A two-dimensional exciton near a metal gate

At the distance d = 3 begins a metal, so v = 1/r − 1/√(r² + 36). In excitonic units the relative motion in the continuum plane has H = −½∇² + V, with V = −v. Enclose E, the lowest level with angular momentum m = 1.

Bounds are rounded outwards (lower ones down, upper ones up). Gaps and percentages come from the printed numbers.

On radial functions, with measure r dr, H = −½(d²/dr² + (1/r)d/dr) + 0.5/r² + V. Near 0, v ≈ 1/r − 1/6, and far out v ≈ 18/r³. Since V ≥ −1/r, the Coulomb level with no nodes, n = 3/2, gives E ≥ −1²/(2·1.5²) = −2/9.

The positive function ψ = r (r + 30)^(−19.8) exp(−0.02r) has
  Hψ/ψ = V − 0.0002 + 1.02/r − 1.386/(r + 30) − 205.92/(r + 30)².
Interval arithmetic shows that this exceeds −0.0771 everywhere, so by Barta's theorem E does too.
Some values, each from the unrounded v:
r | r·v | V | Hψ/ψ
0.1 | 0.983 | −9.83 | 0.0931
0.3 | 0.950 | −3.17 | −0.0371
0.8 | 0.868 | −1.08 | −0.0721
2 | 0.684 | −0.342 | −0.0765
3 | 0.553 | −0.184 | −0.0756
5 | 0.360 | −0.0720 | −0.0759
8 | 0.200 | −0.0250 | −0.0768
20 | 0.0422 | −0.00211 | −0.0614

Temple's E ≥ ⟨H⟩ − variance/(ρ − ⟨H⟩) needs a floor ρ under all but one level of m = 1. Counting nodes in a staircase below V gives ρ = −0.0001. The trial φ = r (1 − (1/150)r)exp(−0.66r) has Hφ = r (−833/3750 + 0.001452r)exp(−0.66r) + (V + 1/r)φ, so ⟨H⟩ ≈ 0.222313 − 0.296555 = −0.074242, the first term being kinetic, with variance 2.02e-4. Subtracting 2.02e-4/0.0741 gives E ≥ −0.0770.

Lehmann's and Ritz's bounds from r (1 + (α − 2/3)r)exp(−αr), with a geometric sequence of α chosen afresh in each row. The moments (uncertified) are Ritz's, and the variance is that of the mixture with the highest Temple bound. Gaps are relative to the binding at the best upper bound.
functions | first α | ratio | ⟨r⟩ | ⟨v⟩ | variance | lower | upper | gap/binding | seconds, given the α
1 | 0.66 | – | 3.00 | 0.297 | 2.0e-4 | −0.0770 | −0.0742 | 0.037 | 0.009
2 | 0.54 | 1.2 | 3.35 | 0.265 | 2.1e-6 | −0.075692 | −0.075674 | 2.4e-4 | 0.01
3 | 0.46 | 1.2 | 3.34 | 0.265 | 2.3e-7 | −0.0756846 | −0.0756815 | 4.1e-5 | 0.01
5 | 0.5 | 1.2 | 3.34 | 0.265 | 2.2e-8 | −0.07568216 | −0.07568205 | 1.5e-6 | 0.02
8 | 0.4 | 1.2 | 3.34 | 0.265 | 2.9e-12 | −0.075682077438 | −0.075682077414 | 3.2e-10 | 0.03

So −0.075682077438 ≤ E ≤ −0.075682077414. Half of the variance comes from r < 5.2 with one function, and from r < 12 with 8. Relative to the binding energy, the earlier lower bounds fall short of the best upper one by 194% (Coulomb) and 1.9% (Barta).

Varying d:
d | lower | upper
2.1 | −0.034700 | −0.034699
3 | −0.075683 | −0.075682
4.2 | −0.111269 | −0.111268
8.4 | −0.163826 | −0.163825
One more case was skipped as too weakly bound, if bound at all.